Three strictly correlated electrons in a dot of 11 squares

In the continuous plane, the density ρ is constant on unit squares, listed with their lowest corners: A (1,0) 0.1, B (0,1) 0.15, C (1,1) 0.4, D (2,1) 0.4, E (3,1) 0.15, F (0,2) 0.2, G (1,2) 0.55, H (2,2) 0.5, J (1,3) 0.25, K (2,3) 0.25, L (3,3) 0.05. Pairs at distance d repel with w = 1/d. V is the least mean repulsion of any plan, a joint distribution of the 3 positions with density ρ.

Bounds on V are rounded outwards (lower ones down, upper ones up). Gaps come from the printed numbers.

With ∫rρ = (5.7, 6.75) and ∫r²ρ = 30.200, the mean d² of a pair is at most (30.200 − 78.053/3) ≈ 4.182, which would need a fixed centre of mass. As w is falling and convex in d², V ≥ 1.466.

A plan on cell centres becomes a continuous one, with the same distances, when all particles slide together across their cells. This one gives V ≤ 1.833:
probability | cells | d² | repulsion, rounded
0.1 | AGH | 4, 5, 1 | 0.500 + 0.447 + 1.000 = 1.947
0.05 | BDG | 4, 2, 2 | 0.500 + 0.707 + 0.707 = 1.914
0.1 | BEG | 9, 2, 5 | 0.333 + 0.707 + 0.447 = 1.487
0.05 | CEJ | 4, 4, 8 | 0.500 + 0.500 + 0.354 = 1.354
0.15 | CFH | 2, 2, 4 | 0.707 + 0.707 + 0.500 = 1.914
0.2 | CHJ | 2, 4, 2 | 0.707 + 0.500 + 0.707 = 1.914
0.05 | DFH | 5, 1, 4 | 0.447 + 1.000 + 0.500 = 1.947
0.25 | DGK | 2, 4, 2 | 0.707 + 0.500 + 0.707 = 1.914
0.05 | DGL | 2, 5, 5 | 0.707 + 0.447 + 0.447 = 1.601

For a lower bound, take any plan and round each coordinate up or down at random, independently and without bias, to a mesh of spacing h. That adds a variance of h²/6 on average, so if w″ ≤ κ the repulsion rises by at most κh²/6 for each pair and axis, or κh² in all. Lowering 1/d to (3c² − d²)/(2c³) for d < c makes κ = 2/c³. Whatever the plan, each cell's weight goes equally to its corners, giving node occupations m. So for any potential u on the nodes, the rounded plan costs at least the mesh bound, Σmu + min(repulsion − Σu), minimized over all their configurations. For h = 1 and c = 2.1, with an optimal u rounded:
y = 0, x = 1, 2: m = 0.025, 0.025; u = 0.127, 0.189
y = 1, x = 0, 1, 2, 3, 4: m = 0.0375, 0.1625, 0.225, 0.1375, 0.0375; u = 0.164, 0.389, 0.485, 0.315, 0.09
y = 2, x = 0, 1, 2, 3, 4: m = 0.0875, 0.325, 0.4625, 0.2625, 0.0375; u = 0.275, 0.571, 0.682, 0.497, 0.201
y = 3, x = 0, 1, 2, 3, 4: m = 0.05, 0.25, 0.3875, 0.2, 0.0125; u = 0.207, 0.469, 0.577, 0.4, 0.133
y = 4, x = 1, 2, 3, 4: m = 0.0625, 0.125, 0.075, 0.0125; u = 0.207, 0.287, 0.17, 0
Rounded down, Σmu is 1.3905 and the minimum is 0.0376, with particles at (1, 1), (3, 2) and (2, 4).

Finer meshes, with upper bounds from sliding plans across cells of side h (the best of which stands for V in gap/V), give
h | nodes | c | mesh bound | κh², rounded up | V ≥ | V ≤ | gap/V | time
1 | 21 | 2.1 | 1.428 | 0.216 | 1.212 | 1.833 | 37% | 0.03 s
1/2 | 63 | 1.7 | 1.569 | 0.102 | 1.467 | 1.694 | 14% | 0.07 s
1/3 | 127 | 1.6 | 1.600 | 0.055 | 1.545 | 1.671 | 7.6% | 0.3 s
1/4 | 213 | 1.6 | 1.606 | 0.031 | 1.575 | 1.664 | 5.4% | 1 s
1/6 | 451 | 1.5 | 1.625 | 0.017 | 1.608 | 1.660 | 3.1% | 14 s

Averages over the finest plan (uncertified):
one electron in | the others' centre | nearest neighbour
A, around (1.5, 0.5) | (2.1, 2.7) | 2.0
B, around (0.5, 1.5) | (2.2, 2.5) | 1.8
C, around (1.5, 1.5) | (2.1, 2.7) | 1.5
D, around (2.5, 1.5) | (1.6, 2.7) | 1.5
E, around (3.5, 1.5) | (1.6, 2.4) | 2.0
F, around (0.5, 2.5) | (2.3, 2.2) | 1.7
G, around (1.5, 2.5) | (2.2, 2.1) | 1.5
H, around (2.5, 2.5) | (1.5, 2.0) | 1.5
J, around (1.5, 3.5) | (2.0, 1.8) | 1.7
K, around (2.5, 3.5) | (1.7, 1.9) | 1.7
L, around (3.5, 3.5) | (1.7, 2.0) | 2.2